Bose–Hubbard model on the stacked honeycomb lattice at fixed chemical potential: moment bootstrap

Each site of the infinite stacked honeycomb lattice (honeycomb layers directly above one another) holds any number of bosons, n = b†b. A site has 3 in-plane bonds and 2 interlayer bonds.
H = −Σ_in-plane (b_i†b_j + h.c.) − ½ Σ_interlayer (b_i†b_j + h.c.) + 4 Σ n_i(n_i − 1) − 11 Σ n_i.
Bound e, the lowest energy per site over all particle numbers.

Bounds and proved ranges are rounded outwards (lower ends down, upper ends up). Gaps come from the rounded bounds.

For a first lower bound, dropping (b_i − b_j)†(b_i − b_j) ≥ 0 from every bond leaves 4n(n − 1) − 15n on each site. For n = 0, 1, 2, … this convex function starts 0, −15, −22, −21, −12, so e ≥ −22.

Trial states give the upper bounds −18.258 from a mean-field product with ⟨n⟩ = 2.22 and |⟨b⟩| = 1.35; −18.318 from a product of clusters of 4 sites.

The bootstrap works with the moments of a large periodic lattice's ground state, which stays a ground state when averaged over the space group, complex conjugation and the global phase. Let 1 be a neighbour of site 0 across an in-plane bond and 2 be a neighbour across an interlayer bond, and average over the choices. Then
e = −11⟨n⟩ + 4⟨b†²b²⟩ − 3⟨b₀†b₁⟩ − ⟨b₀†b₂⟩.
Minimizing this under constraints that the ground state obeys gives a lower bound. For any operators O, the matrix ⟨O†O′⟩ is positive (positivity), and ⟨[H, O]⟩ = 0 (stationarity). As no O can lower the energy, the matrix G(O, O′) = ½⟨O†[H, O′] + O′†[H, O]⟩ is positive too (stability). For example,
G(b, b) = 11⟨n⟩ − 8⟨b†²b²⟩ + 3⟨b₀†b₁⟩ + ⟨b₀†b₂⟩
G(b†, b†) = −11 + 5⟨n⟩ + 8⟨b†²b²⟩ − 3⟨b₀†b₁⟩ − ⟨b₀†b₂⟩
G(n, n) = 3⟨b₀†b₁⟩ + ⟨b₀†b₂⟩
G(b², b²) = 14⟨b†²b²⟩ − 16⟨b†³b³⟩ + 6⟨b₀†²b₀b₁⟩ + 2⟨b₀†²b₀b₂⟩
G(b†b², b†b²) = 3⟨b†²b²⟩ − 13⟨b†³b³⟩ − 8⟨b†⁴b⁴⟩ + 6⟨b₀†²b₀b₁⟩ + 2⟨b₀†²b₀b₂⟩ + 3⟨b₀†³b₀²b₁⟩ + ⟨b₀†³b₀²b₂⟩
G(b†², b†²) = −28 + 40⟨n⟩ + 82⟨b†²b²⟩ + 16⟨b†³b³⟩ − 12⟨b₀†b₁⟩ − 4⟨b₀†b₂⟩ − 6⟨b₀†²b₀b₁⟩ − 2⟨b₀†²b₀b₂⟩
G(b, b†b²) = 3⟨b†²b²⟩ − 8⟨b†³b³⟩ + 3⟨b₀†²b₀b₁⟩ + ⟨b₀†²b₀b₂⟩

The first rung is positivity for the operators 1, b₀², b₀³, and b, b† and n on site 0 and its 5 neighbours. Later rungs add stationarity and stability, which grow with the moments in use, and these groups of operators with their adjoints (not counting any that the first rung has):
hops (10 operators): b_i†b_j, n_j on bonds at site 0
far (28 operators): b within two steps
cubics (52 operators): b_i, n_i b_i, n_i b_j, b_i†b_j² on the hops' bonds
pairs (21 operators): b_i², b_i b_j there
quartics (31 operators): b_i†²b_i², b_i†²b_i b_j, n_i n_j there
integers: ⟨O†(n₀ − m)(n₀ − m − 1)O′⟩ is positive, for m = 0…3 and O of degree 2 or less
Each dual certificate is checked in interval arithmetic. Its residual is controlled by a priori bounds ⟨b†ᵏbᵏ⟩ ≤ 2.9, 5.4, 8.1, 9.2, … for k = 1, 2, …, which follow from G(bᵏ, bᵏ) ≥ 0.

Each row keeps the earlier constraints. Where there was a choice, the first column shows the gap that each candidate would leave, and the best was taken. Gaps to −18.318 are relative to the size of the best trial state's hopping energy, which is 7.31.
gap if added | added | moments | largest matrix | e ≥ | gap | seconds (other candidates excluded)
– | first rung | 13 | 7 | −22.563 | 58% | 0.03
– | stationarity and stability | 23 | 7 | −22.563 | 58% | 0.03
hops 12%, far 58%, cubics 22%, pairs 58%, quartics 39%, integers 50% | hops | 105 | 17 | −19.214 | 12% | 0.07
far 12%, cubics 8.5%, pairs 9.3%, quartics 7.2%, integers 12% | quartics | 243 | 48 | −18.842 | 7.2% | 0.2
far 7.2%, cubics 6.2%, pairs 7.2%, integers 6.8% | cubics | 631 | 48 | −18.772 | 6.2% | 2
far 4.6%, pairs 6.2%, integers 6.2% | far | 869 | 48 | −18.655 | 4.6% | 3
pairs 4.6%, integers 4.6% | integers | 869 | 48 | −18.653 | 4.6% | 2
– | pairs | 869 | 48 | −18.651 | 4.6% | 4
The last rung has 88 stationarity equations. Its gap is 9.6% without stability, 8.5%* without quartics, 6.8% without cubics, 6.7% without hops, 6.1% without far, 4.7% without stationarity and still 4.6% without integers or without pairs. An asterisk means that the solver stalled short of the optimum, and the entry is the best that was certified with those constraints or some of them.

Some optimal moments of the first and last rungs follow. They are uncertified, and quantities at an optimum use their unrounded values. Extremizing a moment on the last rung, with the energy held below the best trial state's, proves a range for it. A dash marks a first-rung moment that isn't in e.
moment | first rung | last rung | proved range
⟨n⟩ | 2.38 | 2.24 | 2.12 to 2.34
⟨b†²b²⟩ | 3.27 | 3.36 | 2.93 to 3.70
⟨b₀†b₁⟩ | 2.38 | 1.87 | 1.64 to 1.97
⟨b₀†b₂⟩ | 2.38 | 1.83 | 1.34 to 1.95
⟨n₀n₁⟩ | – | 4.90 | 4.39 to 5.34
⟨b†³b³⟩ | – | 2.94 | 2.25 to 3.46
At the last optimum, G(b, b†b²)² ≤ G(b, b) G(b†b², b†b²) reads 0.379² ≤ 5.23 × 3.92. The density is strictly between 2 and 3, which excludes a Mott insulator of integer filling. In all, −18.651 ≤ e ≤ −18.318. Fitted to the last rung's moments, the operator A ≈ b₀ + 1.1n₀b₀ − 0.79 Σ_in-plane b_j − 0.35 Σ_interlayer b_j + 0.14n₀ Σ_in-plane b_j + 0.048n₀ Σ_interlayer b_j − 0.093 Σ_in-plane n_j b_j − 0.15 Σ_interlayer n_j b_j has ⟨A†A⟩ = 0.0092 before rounding, against 2.2 for its first term alone, so its square is a nearly tight constraint.

With stationarity, stability, hops, quartics and cubics added, at other chemical potentials:
coefficient of Σ n | e ≥ | trial state's e | ⟨n⟩
−7 | −10.86 | −10.44 | 1.52 to 1.88
−9 | −14.56 | −14.12 | 1.79 to 2.13
−13 | −23.51 | −23.02 | 2.31 to 2.64
−15 | −28.75 | −28.24 | 2.57 to 2.89